Boundary terms in a cluster bound for the spinless t–V model on the square lattice with diagonal bonds at n = 1/2

Spinless fermions move on an infinite two-dimensional lattice. The bond vectors, in the lattice basis, are of two types:
  α (sides): (1,0), (0,1), with t = 1, V = 3
  β (diagonals): (1,1), (1,−1), with t = −0.3, V = 0.9
Each site has eight bonds.

  H = Σ_bonds [−t T_ij + V q_i q_j],

with T_ij = c†_i c_j + h.c. and q_i = n_i − ½. There are n = 1/2 fermions per site, and e is the ground-state energy per site.

Take the cluster 00 01 02 10 11 12, with sites numbered 1 to 6 in that order. Sites are named by position, so 10 is the site at (1,0). Which equalities between the means of equivalent operators raise its lower bound on e most, starting from equal weights?

Bounds are rounded outwards (lower ones down, upper ones up). Gaps and percentages come from the printed numbers.

Averaging a ground state over the lattice's symmetries keeps its energy and gives equivalent terms equal means. So if a cluster operator h has the same total coefficient, for each type of term, as one cell of H − μ Σ q_i, then e = ⟨h⟩, which is at least the lowest level λ of h over all sectors of particle number. Each bound has its own best μ, and a cluster's means refer to a mixture of the lowest states of h with the right density. The cluster has the bonds α 12 14 23 25 36 45 56, β 15 24 26 35. Equal weights give
  h = −(2/7)(T_12 + T_14 + T_23 + T_25 + T_36 + T_45 + T_56) + 0.15(T_15 + T_24 + T_26 + T_35) + (6/7)(q_1 q_2 + q_1 q_4 + q_2 q_3 + q_2 q_5 + q_3 q_6 + q_4 q_5 + q_5 q_6) + 0.45(q_1 q_5 + q_2 q_4 + q_2 q_6 + q_3 q_5) − μ[(1/6)(q_1 + q_2 + q_3 + q_4 + q_5 + q_6)],
and e ≥ −1.7544 at μ ≈ 0.00. The largest sector has 20 states. Some of the means that should agree are (uncertified)
  T_12 0.626, T_14 0.531, T_25 −0.086;
  q_1 q_2 −0.167, q_1 q_4 −0.153, q_2 q_5 −0.075;
  q_1 0.012, q_2 −0.024.

Upper bounds come from trial states. Uncorrelated sites, filled at random, have energy 0. A Hartree–Fock state in a doubled cell (densities that differ by up to 0.82 on equivalent sites) gives e ≤ −1.3604. Separate strips holding 17/20 of the bonds, in matrix-product states of bond dimension 50, give e ≤ −1.2963. A gap is the distance from a lower bound to −1.3604, relative to the energy 1.3604 gained over the uncorrelated sites.

If operators F and G are equivalent in the lattice, a multiple of F − G may be added to h, and the best one forces ⟨F⟩ = ⟨G⟩. Below, operators are averaged over the permutations generated by (1 3)(4 6) and (1 4)(2 5)(3 6). For the five types of operator whose means disagree most, among simple ones on up to three orbitals, imposing just the most violated relation gives
  T_12 − T_25, with mean 0.712: e ≥ −1.6839;
  q_2 T_15 − q_1 T_24, with mean 0.141: e ≥ −1.7176;
  q_2 q_5 − q_1 q_2, with mean 0.092: e ≥ −1.7046;
  q_1 T_45 − q_2 T_45, with mean 0.040: e ≥ −1.7529;
  q_1 − q_2, with mean 0.036: e ≥ −1.7529.
Each step below makes such trials and keeps the best, reoptimizing all coefficients. An arrow is a translation, and ~ another symmetry.
step | F | G | their sites | ⟨F⟩, ⟨G⟩ before | both after | lower bound | its rise as a share of the starting gap
1 | T_12 | T_25 | 00 01 ~ 01 11 | 0.626, −0.086 | 0.384 | −1.6839 | 18%
2 | q_1 q_2 | q_1 q_4 | 00 01 ~ 00 10 | −0.141, −0.193 | −0.159 | −1.6359 | 12%
3 | q_2 q_5 | q_1 q_4 | 01 11 → 00 10 | −0.118, −0.159 | −0.149 | −1.6107 | 6.4%
4 | q_2 | q_1 | 01 → 00 | 0.029, −0.014 | 0.000 | −1.6072 | 0.9%
5 | T_14 | T_12 | 00 10 ~ 00 01 | 0.471, 0.425 | 0.440 | −1.6063 | 0.2%

At step 2 the largest mismatch, 0.238 between T_14 and T_12, would have gained 0.0160, against 0.0480 for the one kept. Every step only shifts weight between terms that h already had. Rounded to three decimals, the final certificate, at μ = −0.577, adds to h
  0.245(T_12 − T_25) + 1.07(q_1 q_2 − q_1 q_4) + 1.108(q_2 q_5 − q_1 q_4) + 0.197(q_2 − q_1) + 0.037(T_14 − T_12).
With 0, 1, 2, … fermions the lowest levels are about 1.66, −1.24, −1.606, −1.607, −1.606, −1.17, 2.24. The proved minimum gives e ≥ −1.6066. A separate certificate, not shown, has less rounded coefficients, and its own minimum over all particle numbers gives −1.6063.

Optimizing the weights of H's terms imposes 5 relations and gives −1.6063. Whole families add to that:
family | more relations | lower bound | share of that gap closed
+ q_k T_ij | 4 | −1.6058 | 0.2%
+ the families on up to three orbitals together | 5 | −1.6058 | 0.2%
The single family's largest mismatch at the optimized weights is q_2 T_14 0.001 against q_1 T_25 −0.0004.
The family q_k q_i q_j, with one relation, gains next to nothing alone and has no row. The last row took <0.1 s from a warm start, and the five chosen relations reach 99.7% of its gain over their starting point.

The gap 0.2454 of the best bound splits among the terms of H by the difference of their uncertified means:
term | coefficient per site | mean in the bound | in the best trial state | part of the gap
T_ij on α bonds | −2 | 0.442 | 0.269 | 0.346
q_i q_j on α bonds | 6 | −0.151 | −0.188 | −0.222
T_ij on β bonds | 0.6 | −0.00004 | 0.000 | 0.00002
q_i q_j on β bonds | 1.8 | 0.101 | 0.168 | 0.121

Result: −1.6058 ≤ e ≤ −1.3604, a gap of 18%. The lower bound comes from adding the family q_k T_ij, by a separate certificate that is not shown.